Freezing one spin at a time: a lower bound for an acyclic C₁₃H₁₅ cation in the Hubbard model

The neutral parent is C₁₃H₁₅, with the SMILES [CH2]C=CC(=CC=C)C(=C)C(=C)C=C. Its 13 carbons, numbered in that order, have one π orbital each, and the 12 bonds are 1–2–…–7, 8–9, 10–11, 12–13, 4–8, 8–10 and 10–12. The Hamiltonian is H = −t Σ hᵢⱼ + U Σ nᵢ↑nᵢ↓, where hᵢⱼ = Σσ (c†ᵢσ cⱼσ + h.c.) hops along a bond. Here t = 1 and U = 2, so energies are in units of t.

We bound E₀, the lowest energy of this finite lattice model with 12 π electrons, from below using only 13×13 matrices.

Bounds are rounded outwards (lower ones down, upper ones up), unless marked “about”. Gaps and percentages come from the printed numbers.

The Hückel levels are ±2.232, ±1.744, ±1.414, ±1.137, ±0.680, ±0.469 and 0, so 12 free electrons close a shell below a gap of 0.469. Minimizing the one-body part and the interaction separately gives about −15.35. From above, the best determinant found, which breaks spin symmetry with |n↑ − n↓| up to 0.56, gives −9.831 and a matrix-product state of bond dimension 200 gives E₀ ≤ −10.825, a correlation energy of 0.994.

Every multiplet has a state with six electrons of each spin. Write H = H↑ + H↓, where H↑ has the up spins' one-body terms and half of the interaction. The down electrons don't move in H↑ (a Falicov–Kimball model), so its minimum is found by freezing them on six atoms, raising those by 1, and filling the lowest six levels. H↓ has the same minimum. There are 1,716 patterns, in 946 symmetry classes, and all were bounded in interval arithmetic in 0.09 s. These are the lowest eight and the highest two. A bond is cut if just one of its ends holds a frozen electron.

frozen on | equivalent patterns | bonds cut | moving electrons there | energy ≥
{1, 3, 5, 7, 11, 12} | 1 | 9 | 1.41 | −5.7714
{1, 3, 5, 7, 8, 11} | 1 | 10 | 1.43 | −5.7637
{1, 3, 5, 7, 8, 13} | 1 | 10 | 1.46 | −5.7328
{1, 3, 5, 7, 10, 13} | 1 | 10 | 1.46 | −5.7322
{1, 3, 5, 7, 9, 13} | 1 | 8 | 1.47 | −5.7192
{1, 3, 5, 7, 11, 13} | 1 | 8 | 1.48 | −5.7131
{1, 3, 7, 8, 11, 12} | 2 | 10 | 1.45 | −5.7009
{1, 3, 5, 7, 8, 12} | 1 | 11 | 1.53 | −5.6944
{2, 8, 9, 10, 12, 13} | 2 | 4 | not unique | −4.9868
{4, 8, 9, 10, 12, 13} | 1 | 3 | not unique | −4.9709

With {1, 3, 5, 7, 11, 12} frozen, the filled levels are −2.048, −1.329, −1, −0.841, −0.350 and −0.203, and the next is 1.000. Before rounding, the filled levels add up to the table's first energy, so E₀ ≥ 2×(−5.7714) = −11.5428. That closes 84% of the distance from −15.35 to the upper bound and leaves 72% of the correlation energy.

Nothing yet makes the frozen and the moving electrons share one density, as the two spins do at Sᶻ = 0 in any multiplet. Adding Σ wᵢ(nᵢ↑ − nᵢ↓) to H↑ and subtracting it from H↓ leaves H unchanged, and keeps the halves mirror images. A moving electron now pays wᵢ and a frozen one −wᵢ. The table gives mean densities per spin and atom for the pattern above, each rounded on its own, and tuned values of w, with w₁ = 0.

equivalent atoms | frozen | moving | trial state | w
1, 7 | 1 | 0.20 | 0.42 | 0
2, 6 | 0 | 0.68 | 0.46 | 0.1
3, 5 | 1 | 0.25 | 0.40 | 0.03
4 | 0 | 0.66 | 0.46 | 0.11
8 | 0 | 0.48 | 0.49 | 0.12
9 | 0 | 0.67 | 0.48 | 0.04
10 | 0 | 0.66 | 0.50 | 0.11
11 | 1 | 0.21 | 0.50 | 0.03
12 | 1 | 0.30 | 0.50 | 0.11
13 | 0 | 0.76 | 0.50 | 0.07

lowest patterns now | bonds cut | filled levels' sum ≥ | Σw over the pattern | energy ≥
{1, 3, 6, 8, 10, 13} | 10 | −5.1434 | 0.43 | −5.5734
{1, 3, 4, 6, 9, 12} | 9 | −5.1819 | 0.39 | −5.5719
{1, 3, 4, 6, 9, 10} | 10 | −5.1813 | 0.39 | −5.5713
{1, 3, 6, 8, 11, 12} | 11 | −5.1811 | 0.39 | −5.5711
{1, 3, 4, 9, 10, 13} | 9 | −5.2109 | 0.36 | −5.5709
{1, 4, 6, 9, 10, 13} | 11 | −5.1405 | 0.43 | −5.5705

So E₀ ≥ 2×(−5.5734) = −11.1468, and the gap shrinks by 55%, to 32% of the correlation energy. For other U and electron numbers N the same steps give:

U | N | a lowest pattern at w = 0 | bonds cut | E₀ ≥ | with tuned w | E₀ ≤ (determinant)
−4 | 12 | {2, 4, 6, 9, 10, 13} | 12 | −32.034 | −31.756 | −29.576
0.5 | 12 | {1, 3, 5, 7, 11, 12} | 9 | −14.187 | −14.053 | −13.950
4 | 12 | {1, 3, 5, 7, 11, 12} | 9 | −9.360 | −8.835 | −6.432
8 | 12 | {1, 3, 5, 7, 11, 12} | 9 | −7.127 | −6.580 | −3.996
16 | 12 | {1, 3, 5, 7, 9, 13} | 8 | −5.497 | −5.037 | −2.852
2 | 10 | {1, 3, 7, 9, 11} | 6 | −12.265 | −11.645 | −10.595
2 | 14 | {2, 4, 6, 8, 9, 10, 13} | 9 | −9.543 | −9.147 | −7.831